Order of two Bloch levels at Γ in a simple cubic lattice with space group Pa3̄

A particle in the infinite continuum has H = −∇² + V, with

V = −3 C₁ + 1.5 C₂
C₁ = cos x cos y cos z
C₂ = sin 2x cos y sin z + cyclic

Lengths are in units of a/2π and energies of (2πħ/a)²/2m, for a cube of side a. Reciprocal vectors G = (h, j, l) have integer entries, and |G|² = h² + j² + l².

At Bloch vector k = (0, 0, 0), sector A is even under (x, y, z) → (x, −y + π, z + π), and odd under (−x + π, y + π, z) and (−x, y + π, −z + π). Sector B is even under (x, −y + π, z + π), and odd under (−x + π, y + π, z) and (x + π, y, −z + π). Bound their lowest levels, E_A and E_B, and Δ = E_B − E_A. “+ cyclic” adds the two images, under x → y → z → x, of all the terms before it in its sum.

Bounds are rounded outwards (lower ones down, upper ones up), and each term in a sum's upper bound is rounded up. Percentages, and bounds on Δ for this V, come from the printed numbers.

Term by term V ≥ −(3×1 + 1.5×3) = −7.5, and subdividing the cell proves V ≥ v = −3.01.

Sector A has symmetrized waves of kinetic energy 1, 2, 3, …, of which seven are needed.

function | kinetic energy t | mean square
f₁ = sin y | 1 | 1/2
f₂ = sin x cos y cos z | 3 | 1/8
f₃ = cos x sin 2z | 5 | 1/4
f₄ = cos x sin 2y cos z | 6 | 1/8
f₅ = sin 2x sin 2y sin z | 9 | 1/8
f₆ = cos x cos 2y sin 2z | 9 | 1/8
f₇ = sin x cos 3y cos z | 11 | 1/8

C₁f₁ = (1/2) f₄
C₂f₁ = (1/2) f₂ + (1/2) f₃ + (1/2) f₅ − (1/2) f₆ − (1/2) f₇
Vf₁ = 0.75 f₂ + 0.75 f₃ − 1.5 f₄ + 0.75 f₅ − 0.75 f₆ − 0.75 f₇

So f₁ has energy θ = 1, and squared couplings (after normalization) w₂ = 0.75²/4 = 0.140625, w₃ = 0.75²/2 = 0.28125, w₄ = 1.5²/4 = 0.5625, w₅ = 0.75²/4 = 0.140625, w₆ = 0.75²/4 = 0.140625 and w₇ = 0.75²/4 = 0.140625. W = V − v is nonnegative with mean 3.01 in f₁, so Cauchy–Schwarz gives W ≥ |Wf₁⟩⟨Wf₁|/⟨f₁, Wf₁⟩ (Aronszajn). This rank-one term lifts the lowest level of −∇² + v from −2.01 to at least E, for any E between that and the next level, −1.01, at which Σ w/(t + v − E) ≤ 3.01²/(E + 2.01) − 3.01. At E = −1.02 the left side is 0.140625/1.01 + 0.28125/3.01 + 0.5625/4.01 + 0.28125/7.01 + 0.140625/9.01 ≤ 0.140 + 0.094 + 0.141 + 0.041 + 0.016 = 0.432 and the right is at least 6.141, so E_A ≥ −1.02. V averages 0 in f₄, so f₁ + u f₄ has energy (1 − 0.75 u + 1.5 u²)/(1 + 0.25 u²), and u = 0.29 gives E_A ≤ 0.89.

Sector B starts at t = 1, 2, 2, …, of which eight are needed.

function | t | mean square
g₁ = cos x | 1 | 1/2
g₂ = cos y cos z | 2 | 1/4
g₃ = sin x cos y sin z | 3 | 1/8
g₄ = sin y sin 2z | 5 | 1/4
g₅ = cos 2x cos y cos z | 6 | 1/8
g₆ = sin 2x sin 2y cos z | 9 | 1/8
g₇ = cos 2x sin y sin 2z | 9 | 1/8
g₈ = sin 3x cos y sin z | 11 | 1/8

C₁g₁ = (1/2) g₂ + (1/2) g₅
C₂g₁ = (1/2) g₃ + (1/2) g₄ + (1/2) g₆ + (1/2) g₇ + (1/2) g₈
Vg₁ = −1.5 g₂ + 0.75 g₃ + 0.75 g₄ − 1.5 g₅ + 0.75 g₆ + 0.75 g₇ + 0.75 g₈

Here θ = 1, and w₂ = 1.5²/2 = 1.125, w₃ = 0.75²/4 = 0.140625, w₄ = 0.75²/2 = 0.28125, w₅ = 1.5²/4 = 0.5625, w₆ = 0.75²/4 = 0.140625, w₇ = 0.75²/4 = 0.140625 and w₈ = 0.75²/4 = 0.140625. Now W has mean 3.01, and E = −1.17 lies between −2.01 and −1.01. The sum is 1.125/0.16 + 0.140625/1.16 + 0.28125/3.16 + 0.5625/4.16 + 0.28125/7.16 + 0.140625/9.16 ≤ 7.032 + 0.122 + 0.090 + 0.136 + 0.040 + 0.016 = 7.436, against 3.01²/0.84 − 3.01 ≥ 7.775, so E_B ≥ −1.17. V averages 0 in g₂, so g₁ + u g₂ has energy (1 − 1.5 u + u²)/(1 + 0.5 u²), and u = 0.9 gives E_B ≤ 0.33.

So far −2.06 ≤ Δ ≤ 1.35, which leaves the order open. Now let P project on a sector's n functions of least kinetic energy, listed above or not. Ritz's upper bound ignores the rest. Schur's lower bound keeps the couplings to them, but lowers V to −3.01 among them. Aronszajn's lowers W = V + 3.01 ≥ 0 to WP(PWP)⁻¹PW, and also bounds the second level, which Temple's inequality needs.

sector | n | Ritz (upper) | Schur | Aronszajn | Temple | (upper − best lower)/splitting | time
A | 1 | 1.00 | −1.02 | −1.02 | no bound | 297% | 4 ms
A | 3 | 0.94 | 0.38 | 0.50 | no bound | 65% | 4 ms
A | 7 | 0.87 | 0.53 | 0.59 | −0.81 | 41% | 5 ms
A | 16 | 0.717 | 0.692 | 0.693 | 0.477 | 3.5% | 6 ms
A | 38 | 0.7000 | 0.6987 | 0.6988 | 0.6759 | 0.18% | 11 ms
A | 86 | 0.6989651 | 0.6989556 | 0.6989558 | 0.6986298 | 0.0014% | 25 ms
B | 1 | 1.00 | −1.53 | −1.17 | no bound | 319% | 4 ms
B | 3 | 0.31 | −0.39 | −0.28 | no bound | 87% | 4 ms
B | 7 | 0.17 | −0.09 | −0.05 | −0.58 | 32% | 5 ms
B | 19 | 0.038 | 0.012 | 0.013 | −0.109 | 3.7% | 7 ms
B | 43 | 0.01883 | 0.01779 | 0.01782 | 0.00758 | 0.15% | 10 ms
B | 100 | 0.017936 | 0.017923 | 0.017923 | 0.017709 | 0.0019% | 33 ms

Hence −0.6810421 ≤ Δ ≤ −0.6810198, and B is lower. Among all the levels at this k (uncertified), E_A is shared by bands 5 to 7 and E_B is shared by bands 2 to 4.

First-order perturbation theory gives Δ = 0, missing the splitting. Second order gives 1 − 0.140625/2 − 0.28125/4 − 0.5625/5 − 0.28125/8 − 0.140625/10 ≈ 0.69766 for A, which is provably too low, by about 0.19% of |Δ|. For B it gives 1 − 1.125/1 − 0.140625/2 − 0.28125/4 − 0.5625/5 − 0.28125/8 − 0.140625/10 ≈ −0.42734, which is provably too low, by about 65% of |Δ|.

By Hellmann–Feynman, ⟨C⟩ is a level's slope in that term's amplitude. Every term has mean 0 in f₁ and g₁. The means in the converged states are uncertified, and the last column is proved.

term | mean in state A | in state B | Δ without the term
C₁ | 0.09 | 0.43 | [−0.000001, 0.000001]
C₂ | −0.22 | −0.17 | [−0.734, −0.733]